OHe⁸⁺ at a bond length of 0.25: a two-sided bound from Temple's inequality, with a James–Coolidge function

Electrons 1 and 2 move around two fixed nuclei on the z axis: A, of charge 8, at z = −0.125, and B, of charge 2, at z = 0.125. Electron 1's distances from them are a₁ and b₁, electron 2's are a₂ and b₂, u is the distance between the electrons, and ∇ acts on the coordinates of both. E is the ground-state energy. In atomic units, without the constant Coulomb energy between A and B,
  H = −∇²/2 + V, with V = −8/a₁ − 8/a₂ − 2/b₁ − 2/b₂ + 1/u.
The task is to bound E from both sides, without a basis set. Proved bounds are rounded outwards at each step, starting from unrounded values, and the window comes from the printed bounds.

Use the prolate spheroidal coordinates λ₁ = (a₁ + b₁)/0.25 and μ₁ = (a₁ − b₁)/0.25, let p₁ = λ₁² − μ₁², and likewise for electron 2, so that V = 1/u − 80λ₁/p₁ − 80λ₂/p₂ + 48μ₁/p₁ + 48μ₂/p₂. The ground state is unique and positive, so it is a function of λ₁, μ₁, λ₂, μ₂ and u that is symmetric in 1 and 2. With Δ = ∇²,
  |∇λ₁|² = 64(λ₁² − 1)/p₁, |∇μ₁|² = 64(1 − μ₁²)/p₁, |∇u|² = 2, Δλ₁ = 128λ₁/p₁, Δμ₁ = −128μ₁/p₁, Δu = 4/u,
  ∇λ₁·∇u = (λ₁(p₁ − λ₂² − μ₂² + 64u²) + 2λ₂μ₁μ₂)/(2up₁),
  ∇μ₁·∇u = −(μ₁(−p₁ − λ₂² − μ₂² + 64u²) + 2λ₁λ₂μ₂)/(2up₁),
and likewise with 1 and 2 exchanged. The other products of gradients are 0.

Let E₁ be the next level among states of this form. On these states (H − E)(H − E₁) ≥ 0, as no level lies between. For a trial state with mean ⟨H⟩ < E₁ and variance σ² = ⟨H²⟩ − ⟨H⟩², that gives
  ⟨H⟩ − σ²/(E₁ − ⟨H⟩) ≤ E ≤ ⟨H⟩ (Temple's inequality).
E₁ may be replaced by a proved lower bound that is still above ⟨H⟩, but not by a variational estimate, which is too high. So first bound E₁ from below.

Leaving out the repulsion can only lower each level, and leaves sums of two orbital energies. The two orbitals have opposite angular momenta about the axis, and a larger angular momentum costs more. The lowest such state of this form is 1σ², and every other is at least as high as 1σ2σ or 1π².

To bound the orbital energies from below, let T = (k² − ∇²)/2 for one electron, and let −U be its attraction to the nuclei. By the Birman–Schwinger principle, it has as many levels below −k²/2 as kT⁻¹U has eigenvalues above k. For one nucleus of charge Z, that operator's eigenvalues are Z/n, and its eigenfunctions are the Sturmians of shell n, which are hydrogen-like orbitals that all have the exponent k. Keep the shells n ≤ N on each nucleus, and raise its other eigenvalues to Z/(N + 1). The result is the constant 10/(N + 1) plus an operator of finite rank, whose eigenvalues come from the Sturmians' overlaps, such as (1 + kR) exp(−kR) for two 1s Sturmians a distance R apart. Solving for k, separately for each parity in x and y, gives these lower bounds:
  orbital | N = 1 | N = 2 | N = 3
  1σ | −41.80 | −40.50 | −40.17
  2σ | −15.62 | −14.00 | −13.78
  1π | −12.51 | −12.01 | −11.94
Those for N = 3 were verified in interval arithmetic. They give −53.95 for 1σ2σ and −23.88 for 1π², which proves E₁ ≥ −53.95.

Now take ψ = P exp(−S), with P a polynomial and S = α(λ₁ + λ₂) + β(μ₁ + μ₂). Then
  Hψ = (WP + ∇S·∇P − ΔP/2) exp(−S), with W = V + ΔS/2 − |∇S|²/2.
If every term of P has a factor 1 + u/2 or u², the pole 1/u cancels. The variance is the mean square of Hψ/ψ − ⟨H⟩, the deviation of the local energy. The tables of regions show where that is large, but do not steer the search. Each round screens the unused terms in a fixed list of 46, with rough integrals and exponents. It shortlists the three that look best and, at random, up to three that look poorer, optimizes these more accurately, and keeps whichever gives the least σ². From round 4 on, it also keeps the runner-up, not counting near-ties, if that cuts σ² by a further 12% or so. For each state that is kept, P is optimized again after S is rounded. These rounds are only computed, and the last state is then treated rigorously.

Start with S = 1.08(λ₁ + λ₂) + 0.9(μ₁ + μ₂) and P = 1 + u/2.
Then ⟨H⟩ ≈ −74.63 and σ² ≈ 18. Temple's correction is about 18/21 ≈ 0.86.

Round 1. Of five regions, which may overlap, these have the largest shares of the variance:
  region | probability | share of σ² | mean deviation there
  u < 0.2 | 32% | 31% | −0.1
  an electron within 0.05 of a nucleus | 10% | 48% | −2
  μ₁μ₂ < −0.4 | 5% | 32% | −6
With the parameters that minimize σ² for each shortlisted term:
  term | its coefficient | ⟨H⟩ | σ²
  (1 + u/2)(λ₁μ₂² + λ₂μ₁²) | 0.030 | −74.73 | 7.94
  u²(λ₁μ₁μ₂ + λ₂μ₁μ₂) | −0.057 | −74.64 | 17.3
  (1 + u/2)(λ₁μ₁² + λ₂μ₂²) | 0.059 | −74.70 | 8.31
  u²(μ₁²μ₂ + μ₁μ₂²) | no gain (meaning under about 1%)
  (1 + u/2)(μ₁² + μ₂²) | 0.084 | −74.74 | 4.41
Keep (1 + u/2)(μ₁² + μ₂²). Rounded, S = 1.07(λ₁ + λ₂) + 0.8(μ₁ + μ₂) and P = (1 + u/2)(1 + 0.08(μ₁² + μ₂²)).
Then ⟨H⟩ ≈ −74.74 and σ² ≈ 4.5. Temple's correction is about 4.5/21 ≈ 0.21.

Round 2. Of five regions, which may overlap, these have the largest shares of the variance:
  region | probability | share of σ² | mean deviation there
  u < 0.2 | 31% | 41% | −1.3
  an electron within 0.05 of a nucleus | 9% | 22% | −0.8
  μ₁μ₂ > 0.4 | 26% | 27% | −0.9
With the parameters that minimize σ² for each shortlisted term:
  term | its coefficient | ⟨H⟩ | σ²
  (1 + u/2)(λ₁²μ₁ + λ₂²μ₂) | no gain
  u²(μ₁ + μ₂) | 0.26 | −74.75 | 3.10
  u² | −0.48 | −74.76 | 1.93
  u²(λ₁ + λ₂) | −0.068 | −74.75 | 2.99
Keep u². Rounded, S = 1.056(λ₁ + λ₂) + 0.793(μ₁ + μ₂) and P = (1 + u/2)(1 + 0.09(μ₁² + μ₂²)) − 0.5u².
Then ⟨H⟩ ≈ −74.76 and σ² ≈ 1.9. Temple's correction is about 1.9/21 ≈ 0.090.

Round 3. Of five regions, which may overlap, these have the largest shares of the variance:
  region | probability | share of σ² | mean deviation there
  u < 0.2 | 32% | 34% | −0.2
  an electron within 0.05 of a nucleus | 9% | 32% | −0.5
  μ₁μ₂ < −0.4 | 5% | 19% | −1.1
With the parameters that minimize σ² for each shortlisted term:
  term | its coefficient | ⟨H⟩ | σ²
  u²(μ₁³ + μ₂³) | 0.11 | −74.76 | 1.47
  u³(λ₁μ₁ + λ₂μ₂) | no gain
  (1 + u/2)(μ₁³ + μ₂³) | 0.020 | −74.76 | 1.08
  (1 + u/2)(λ₁μ₁μ₂ + λ₂μ₁μ₂) | no gain
  u³ | 0.49 | −74.76 | 1.63
Keep (1 + u/2)(μ₁³ + μ₂³). Rounded, S = 1.056(λ₁ + λ₂) + 0.809(μ₁ + μ₂) and P = (1 + u/2)(1 + 0.1(μ₁² + μ₂²) + 0.02(μ₁³ + μ₂³)) − 0.5u².
Then ⟨H⟩ ≈ −74.76 and σ² ≈ 1.1. Temple's correction is about 1.1/21 ≈ 0.052.

Round 4. Of five regions, which may overlap, these have the largest shares of the variance:
  region | probability | share of σ² | mean deviation there
  u < 0.2 | 32% | 44% | within ±0.05
  an electron within 0.05 of a nucleus | 9% | 25% | −0.3
  μ₁μ₂ > 0.4 | 27% | 40% | 0.4
With the parameters that minimize σ² for each shortlisted term:
  term | its coefficient | ⟨H⟩ | σ²
  u³ | 0.45 | −74.764 | 0.836
  u²(μ₁²μ₂ + μ₁μ₂²) | 0.051 | −74.762 | 1.05
  u³(μ₁² + μ₂²) | no gain
  u³(μ₁ + μ₂) | no gain
  u⁴ | 0.31 | −74.763 | 0.923
  (1 + u/2)(λ₁μ₁ + λ₂μ₂) | 0.014 | −74.766 | 0.876
The table's best two together give σ² ≈ 0.649.
Keep u³ and (1 + u/2)(λ₁μ₁ + λ₂μ₂). Rounded, S = 1.048(λ₁ + λ₂) + 0.816(μ₁ + μ₂) and P = (1 + u/2)(1 + 0.104(μ₁² + μ₂²) + 0.02(μ₁³ + μ₂³) + 0.014(λ₁μ₁ + λ₂μ₂)) − 0.7u² + 0.4u³.
Then ⟨H⟩ ≈ −74.768 and σ² ≈ 0.66. Temple's correction is about 0.66/21 ≈ 0.031.

Round 5. Of five regions, which may overlap, these have the largest shares of the variance:
  region | probability | share of σ² | mean deviation there
  u < 0.2 | 32% | 48% | 0.1
  an electron within 0.05 of a nucleus | 9% | 31% | 0.1
  μ₁μ₂ > 0.4 | 26% | 39% | 0.2
With the parameters that minimize σ² for each shortlisted term:
  term | its coefficient | ⟨H⟩ | σ²
  u⁴ | −0.49 | −74.768 | 0.605
  u²(λ₁μ₂² + λ₂μ₁²) | −0.0091 | −74.767 | 0.620
  (1 + u/2)(λ₁²μ₂ + λ₂²μ₁) | −0.00044 | −74.768 | 0.637
  u³(μ₁²μ₂ + μ₁μ₂²) | no gain
  u²(μ₁²μ₂ + μ₁μ₂²) | 0.034 | −74.767 | 0.634
One more, within 2% of the best, is left out of the table.
Keep u⁴. Rounded, S = 1.048(λ₁ + λ₂) + 0.816(μ₁ + μ₂) and P = (1 + u/2)(1 + 0.104(μ₁² + μ₂²) + 0.02(μ₁³ + μ₂³) + 0.014(λ₁μ₁ + λ₂μ₂)) − 0.85u² + u³ − 0.5u⁴.
Then ⟨H⟩ ≈ −74.768 and σ² ≈ 0.62. Temple's correction is about 0.62/21 ≈ 0.030.

Round 6. With the parameters that minimize σ² for each shortlisted term:
  term | its coefficient | ⟨H⟩ | σ²
  u³(λ₁μ₂ + λ₂μ₁) | no gain
  μ₁μ₂u² | no gain
  u²(μ₁² + μ₂²) | −0.038 | −74.768 | 0.571
  u³(λ₁μ₁ + λ₂μ₂) | no gain
Two more, within 2% of the best, are left out of the table.
Keep u²(μ₁² + μ₂²). Rounded, S = 1.048(λ₁ + λ₂) + 0.816(μ₁ + μ₂) and P = (1 + u/2)(1 + 0.106(μ₁² + μ₂²) + 0.022(μ₁³ + μ₂³) + 0.014(λ₁μ₁ + λ₂μ₂)) − 0.8u² + 0.9u³ − 0.5u⁴ − 0.04u²(μ₁² + μ₂²).
Then ⟨H⟩ ≈ −74.767 and σ² ≈ 0.58. Temple's correction is about 0.58/21 ≈ 0.028.

Round 7. Of five regions, which may overlap, these have the largest shares of the variance:
  region | probability | share of σ² | mean deviation there
  u < 0.2 | 32% | 49% | 0.2
  an electron within 0.05 of a nucleus | 9% | 34% | −0.1
  μ₁μ₂ > 0.4 | 26% | 42% | 0.2
With the parameters that minimize σ² for each shortlisted term:
  term | its coefficient | ⟨H⟩ | σ²
  λ₁λ₂u² | no gain
  λ₁λ₂(1 + u/2) | −0.0037 | −74.768 | 0.526
  u²(λ₁²μ₁ + λ₂²μ₂) | −0.0023 | −74.768 | 0.564
  (1 + u/2)(λ₁μ₂ + λ₂μ₁) | −0.0057 | −74.768 | 0.496
  (1 + u/2)(λ₁²μ₂ + λ₂²μ₁) | −0.0011 | −74.768 | 0.518
Keep (1 + u/2)(λ₁μ₂ + λ₂μ₁). Rounded, S = 1.051(λ₁ + λ₂) + 0.805(μ₁ + μ₂) and P = (1 + u/2)(1 + 0.11(μ₁² + μ₂²) + 0.0215(μ₁³ + μ₂³) + 0.013(λ₁μ₁ + λ₂μ₂) − 0.0057(λ₁μ₂ + λ₂μ₁)) − 0.8u² + u³ − 0.53u⁴ − 0.065u²(μ₁² + μ₂²).
Then ⟨H⟩ ≈ −74.768 and σ² ≈ 0.52. Temple's correction is about 0.52/21 ≈ 0.025.

Round 8. With the parameters that minimize σ² for each shortlisted term:
  term | its coefficient | ⟨H⟩ | σ²
  u²(λ₁μ₁μ₂ + λ₂μ₁μ₂) | −0.0083 | −74.768 | 0.487
  (1 + u/2)(λ₁² + λ₂²) | no gain
  u²(λ₁λ₂μ₁ + λ₁λ₂μ₂) | no gain
  λ₁λ₂(1 + u/2) | −0.0037 | −74.769 | 0.454
  μ₁μ₂u² | −0.062 | −74.768 | 0.475
One more, within 2% of the best, is left out of the table.
Keep λ₁λ₂(1 + u/2). Rounded, S = 1.044(λ₁ + λ₂) + 0.805(μ₁ + μ₂) and P = (1 + u/2)(1 + 0.11(μ₁² + μ₂²) + 0.0214(μ₁³ + μ₂³) + 0.013(λ₁μ₁ + λ₂μ₂) − 0.005(λ₁μ₂ + λ₂μ₁) − 0.0035λ₁λ₂) − 0.83u² + 1.07u³ − 0.52u⁴ − 0.08u²(μ₁² + μ₂²).
Then ⟨H⟩ ≈ −74.769 and σ² ≈ 0.47. Temple's correction is about 0.47/21 ≈ 0.022.

Round 9. Of five regions, which may overlap, these have the largest shares of the variance:
  region | probability | share of σ² | mean deviation there
  u < 0.2 | 32% | 52% | 0.1
  an electron within 0.05 of a nucleus | 9% | 33% | 0.2
  μ₁μ₂ > 0.4 | 26% | 39% | 0.3
With the parameters that minimize σ² for each shortlisted term:
  term | its coefficient | ⟨H⟩ | σ²
  u²(λ₁μ₂ + λ₂μ₁) | no gain
  (1 + u/2)(λ₁μ₁μ₂ + λ₂μ₁μ₂) | −0.0026 | −74.769 | 0.431
  u²(λ₁μ₁μ₂ + λ₂μ₁μ₂) | −0.0071 | −74.769 | 0.448
Two more, within 2% of the best, are left out of the table.
Keep (1 + u/2)(λ₁μ₁μ₂ + λ₂μ₁μ₂). Rounded, S = 1.04(λ₁ + λ₂) + 0.81(μ₁ + μ₂) and P = (1 + u/2)(1 + 0.109(μ₁² + μ₂²) + 0.022(μ₁³ + μ₂³) + 0.014(λ₁μ₁ + λ₂μ₂) − 0.005(λ₁μ₂ + λ₂μ₁) − 0.0043λ₁λ₂ − 0.003(λ₁μ₁μ₂ + λ₂μ₁μ₂)) − 0.86u² + 1.1u³ − 0.5u⁴ − 0.083u²(μ₁² + μ₂²).
Then ⟨H⟩ ≈ −74.769 and σ² ≈ 0.45. Temple's correction is about 0.45/21 ≈ 0.021.

Round 10. With the parameters that minimize σ² for each shortlisted term:
  term | its coefficient | ⟨H⟩ | σ²
  u²(λ₁ + λ₂) | 0.037 | −74.769 | 0.408
  u²(μ₁ + μ₂) | no gain
  (1 + u/2)(λ₁²μ₂ + λ₂²μ₁) | no gain
  (1 + u/2)(μ₁²μ₂ + μ₁μ₂²) | −0.0068 | −74.769 | 0.393
  (1 + u/2)(λ₁²μ₁ + λ₂²μ₂) | −0.0015 | −74.770 | 0.420
  u²(μ₁³ + μ₂³) | 0.039 | −74.769 | 0.408
Keep (1 + u/2)(μ₁²μ₂ + μ₁μ₂²). Rounded, S = 1.044(λ₁ + λ₂) + 0.8(μ₁ + μ₂) and P = (1 + u/2)(1 + 0.106(μ₁² + μ₂²) + 0.02(μ₁³ + μ₂³) + 0.01(λ₁μ₁ + λ₂μ₂) − 0.008(λ₁μ₂ + λ₂μ₁) − 0.004λ₁λ₂ − 0.006(λ₁μ₁μ₂ + λ₂μ₁μ₂) − 0.007(μ₁²μ₂ + μ₁μ₂²)) − 0.8u² + u³ − 0.5u⁴ − 0.09u²(μ₁² + μ₂²).
Then ⟨H⟩ ≈ −74.769 and σ² ≈ 0.41. Temple's correction is about 0.41/21 ≈ 0.020.

Round 11. Of five regions, which may overlap, these have the largest shares of the variance:
  region | probability | share of σ² | mean deviation there
  u < 0.2 | 31% | 49% | within ±0.05
  an electron within 0.05 of a nucleus | 9% | 36% | within ±0.05
  μ₁μ₂ > 0.4 | 26% | 38% | 0.1
With the parameters that minimize σ² for each shortlisted term:
  term | its coefficient | ⟨H⟩ | σ²
  u²(λ₁ + λ₂) | 0.038 | −74.770 | 0.370
  u²(λ₁² + λ₂²) | 0.0032 | −74.770 | 0.386
Two more, within 2% of the best, are left out of the table.
Keep u²(λ₁ + λ₂). Rounded, S = 1.04(λ₁ + λ₂) + 0.8(μ₁ + μ₂) and P = (1 + u/2)(1 + 0.107(μ₁² + μ₂²) + 0.02(μ₁³ + μ₂³) + 0.01(λ₁μ₁ + λ₂μ₂) − 0.008(λ₁μ₂ + λ₂μ₁) − 0.006λ₁λ₂ − 0.006(λ₁μ₁μ₂ + λ₂μ₁μ₂) − 0.007(μ₁²μ₂ + μ₁μ₂²)) − 0.95u² + 0.9u³ − 0.57u⁴ − 0.09u²(μ₁² + μ₂²) + 0.04u²(λ₁ + λ₂).
Then ⟨H⟩ ≈ −74.769 and σ² ≈ 0.38. Temple's correction is about 0.38/21 ≈ 0.018.

Round 12. With the parameters that minimize σ² for each shortlisted term:
  term | its coefficient | ⟨H⟩ | σ²
  μ₁μ₂u² | no gain
  u²(μ₁³ + μ₂³) | 0.034 | −74.770 | 0.353
  (1 + u/2)(λ₁μ₁² + λ₂μ₂²) | −0.0035 | −74.770 | 0.361
One more, within 2% of the best, is left out of the table.
Keep u²(μ₁³ + μ₂³). Rounded, S = 1.04(λ₁ + λ₂) + 0.8(μ₁ + μ₂) and P = (1 + u/2)(1 + 0.105(μ₁² + μ₂²) + 0.019(μ₁³ + μ₂³) + 0.01(λ₁μ₁ + λ₂μ₂) − 0.009(λ₁μ₂ + λ₂μ₁) − 0.0064λ₁λ₂ − 0.006(λ₁μ₁μ₂ + λ₂μ₁μ₂) − 0.006(μ₁²μ₂ + μ₁μ₂²)) − 0.96u² + 0.9u³ − 0.6u⁴ − 0.07u²(μ₁² + μ₂²) + 0.043u²(λ₁ + λ₂) + 0.03u²(μ₁³ + μ₂³).
Then σ² ≈ 0.36.
One more round still finds a gain, but only 12 rounds were planned, so stop here.

For the last state kept, Neumann's expansion of 1/u reduces the integrals to one dimension, where they were enclosed in interval arithmetic. One term of (Hψ)² has a factor 1/u², which that expansion can't treat. It is the square of a vector's component along the line between the electrons, and where they are close it was bounded by the whole vector's square, which adds a little to the variance. The result is ⟨H⟩ ≈ −74.76940 and σ² ≤ 0.368. Temple's correction is at most 0.368/20.8 ≤ 0.0177, which proves −74.7872 ≤ E ≤ −74.7694, a window of 0.018.